Building a superpotential for a well behind a barrier in two dimensions, one function at a time

In the continuum in two dimensions, H = −∇² + V(r) (ħ = 1, mass ½), with V(r) = 40(r − 3)e^(−r). Bound the lowest level E with m = 0 and with |m| = 1 by factorizing H. Errors are relative to the binding energy.

Bounds are rounded outwards (lower ones down, upper ones up). Errors come from the printed numbers, unless stated otherwise.

For m = 0 and any φ(r), let A = d/dr − 1/(2r) + φ. On reduced radial functions H = A†A + L, where L = V + φ′ + φ/r − φ², so E ≥ inf L (Barta), as A†A ≥ 0. If the solution of Au = 0 has a finite norm and energy, it gives the upper bound ⟨L⟩. Maximizing inf L is a convex problem. Of 27 candidate terms, each step adds the one that does best and can be rounded and proved in interval arithmetic, with near ties going to the shorter formula. A few of the others, picked by rank, are compared with it, using unrounded and uncertified optima. The tables give each step's bounds, L at a few radii, and the time to round and prove the lower bound. Errors are measured from the middle of the node count's interval.

1. Alone, r e^(−2r) leaves an error of 3.0%. Using r/√(0.04 + r²) instead would make it 1.7 times as large, and using r/(0.25 + r²) instead would make it 2.1 times as large. With φ = 22r e^(−2r), L = −120e^(−r) + 40r e^(−r) + 44e^(−2r) − 44r e^(−2r) − 484r²e^(−4r) ≥ −76.9, tightest at r ≈ 0.22.
2. Adding r/√(1 + r²) removes 45% of the error. That gain would be 94% as large with r e^(−r), under 1% with 1/√r and under 1% with a constant. With φ = 18r e^(−2r) + 4.1r/√(1 + r²), L = 8.2/√(1 + r²) − 16.81r²/(1 + r²) − 4.1r²/(1 + r²)^(3/2) − 120e^(−r) + 40r e^(−r) + 36e^(−2r) − 36r e^(−2r) − 147.6r²e^(−2r)/√(1 + r²) − 324r²e^(−4r) ≥ −75.9, tightest at r ≈ 0 and 0.33. Here u = √r exp(−4.1√(1 + r²) + 4.5e^(−2r) + 9r e^(−2r)).
3. Adding r/(0.25 + r²) removes 91% of the error. That gain would be 98% as large with r/√(0.25 + r²), 74% with e^(−2r) and under 1% with 1/r. With φ = 23.8r e^(−2r) + 7.16r/√(1 + r²) − 2.085r/(0.25 + r²), φ′ = 23.8(1 − 2r)e^(−2r) + 7.16/(1 + r²)^(3/2) + 8.34(1 + 2r)(2r − 1)/(1 + 4r²)² and L ≥ −74.77, tightest at r ≈ 0, 0.19 and 0.45.
4. Adding r e^(−400r²) removes 38% of the error. That gain would be 96% as large with r e^(−20r). With φ = 22.8r e^(−2r) + 7.06r/√(1 + r²) − 1.874r/(0.25 + r²) + 0.273r e^(−400r²), φ′ = 22.8(1 − 2r)e^(−2r) + 7.06/(1 + r²)^(3/2) + 7.496(1 + 2r)(2r − 1)/(1 + 4r²)² + 0.273(1 − 800r²)e^(−400r²) and L ≥ −74.728, tightest at r ≈ 0, 0.066, 0.18 and 0.43.
5. Adding r e^(−5r) removes 59% of the error. That gain would be 61% as large with r e^(−r²). With φ = 10.7r e^(−2r) + 8.64r/√(1 + r²) − 0.503r/(0.25 + r²) + 0.25r e^(−400r²) + 5.083r e^(−5r), φ′ = 10.7(1 − 2r)e^(−2r) + 8.64/(1 + r²)^(3/2) + 2.012(1 + 2r)(2r − 1)/(1 + 4r²)² + (0.25 − 200r²)e^(−400r²) + 5.083(1 − 5r)e^(−5r) and L ≥ −74.688, tightest at r ≈ 0.063, 0.22 and 0.49.

A validated node count gives −74.6607227 < E < −74.6607225.
step | lower | error | upper | error | L(0.02) | L(0.1) | L(0.22) | L(0.38) | L(0.7) | time
1 | −76.9 | 3.0% | u ∉ L² | – | −75.6 | −75.8 | −76.9 | −74.2 | −56.9 | 10 ms
2 | −75.9 | 1.7% | −74.611 | 0.067% | −74.9 | −73.9 | −75.1 | −75.7 | −67.2 | 30 ms
3 | −74.77 | 0.15% | −74.6589 | 0.0024% | −74.52 | −74.59 | −74.75 | −74.72 | −73.23 | 70 ms
4 | −74.728 | 0.090% | −74.6583 | 0.0032% | −74.531 | −74.690 | −74.713 | −74.706 | −72.94 | 0.1 s
5 | −74.688 | 0.037% | −74.660622 | 0.00013% | −74.520 | −74.633 | −74.688 | −74.670 | −74.352 | 0.2 s

Refitting without one term multiplies the final unrounded error by 10 (r e^(−2r)), 11 (r/√(1 + r²)), 3.4 (r/(0.25 + r²)), 2.7 (r e^(−400r²)) and 2.4 (r e^(−5r)).

For |m| = 1, L = V + φ′ + 3φ/r − φ².

1. Alone, r e^(−r) leaves an error of 6.1%. Using r/(0.25 + r²) instead would make it 1.4 times as large, and using r/√(0.04 + r²) instead would make it 1.4 times as large. With φ = 16.9r e^(−r), L = −52.4e^(−r) + 23.1r e^(−r) − 285.61r²e^(−2r) ≥ −52.6, tightest at r ≈ 0 and 0.70.
2. Adding r/√(0.25 + r²) removes 90% of the error. That gain would be 99% as large with r e^(−10r). With φ = 31r e^(−r) − 6.67r/√(0.25 + r²), L = −26.68/√(0.25 + r²) − 44.4889r²/(0.25 + r²) + 6.67r²/(0.25 + r²)^(3/2) + 4e^(−r) + 9r e^(−r) + 413.54r²e^(−r)/√(0.25 + r²) − 961r²e^(−2r) ≥ −49.85, tightest at r ≈ 0.19 and 0.55.
3. Adding r e^(−r²) removes 21% of the error. That gain would be 18% as large with r/(1 + r²). With φ = 30r e^(−r) − 5.5r/√(0.25 + r²) − 1.37r e^(−r²), L = −22/√(0.25 + r²) − 30.25r²/(0.25 + r²) + 5.5r²/(0.25 + r²)^(3/2) + 10r e^(−r) + 330r²e^(−r)/√(0.25 + r²) − 900r²e^(−2r) − 5.48e^(−r²) + 2.74r²e^(−r²) − 15.07r²e^(−r²)/√(0.25 + r²) + 82.2r²e^(−r(1 + r)) − 1.8769r²e^(−2r²) ≥ −49.79, tightest at r ≈ 0.25.

A validated node count gives −49.558 < E < −49.557.
step | lower | error | upper | error | L(0.1) | L(0.25) | L(0.41) | L(0.61) | L(1) | time
1 | −52.6 | 6.1% | u ∉ L² | – | −47.7 | −47.1 | −49.6 | −52.2 | −49.4 | 9 ms
2 | −49.85 | 0.59% | u ∉ L² | – | −49.63 | −49.79 | −49.70 | −49.79 | −43.88 | 30 ms
3 | −49.79 | 0.47% | u ∉ L² | – | −49.47 | −49.79 | −49.77 | −49.63 | −44.58 | 50 ms

At step 2 the dual optimum (uncertified), the lowest-energy distribution that these terms can't rule out, puts probabilities 0.3363, 0.6633 and 0.0004 at r ≈ 0.204, 0.550 and 10.1. Its ⟨r⟩ ≈ 0.437 and ⟨V⟩ ≈ −68.2 compare with the true 0.433 and −68.3.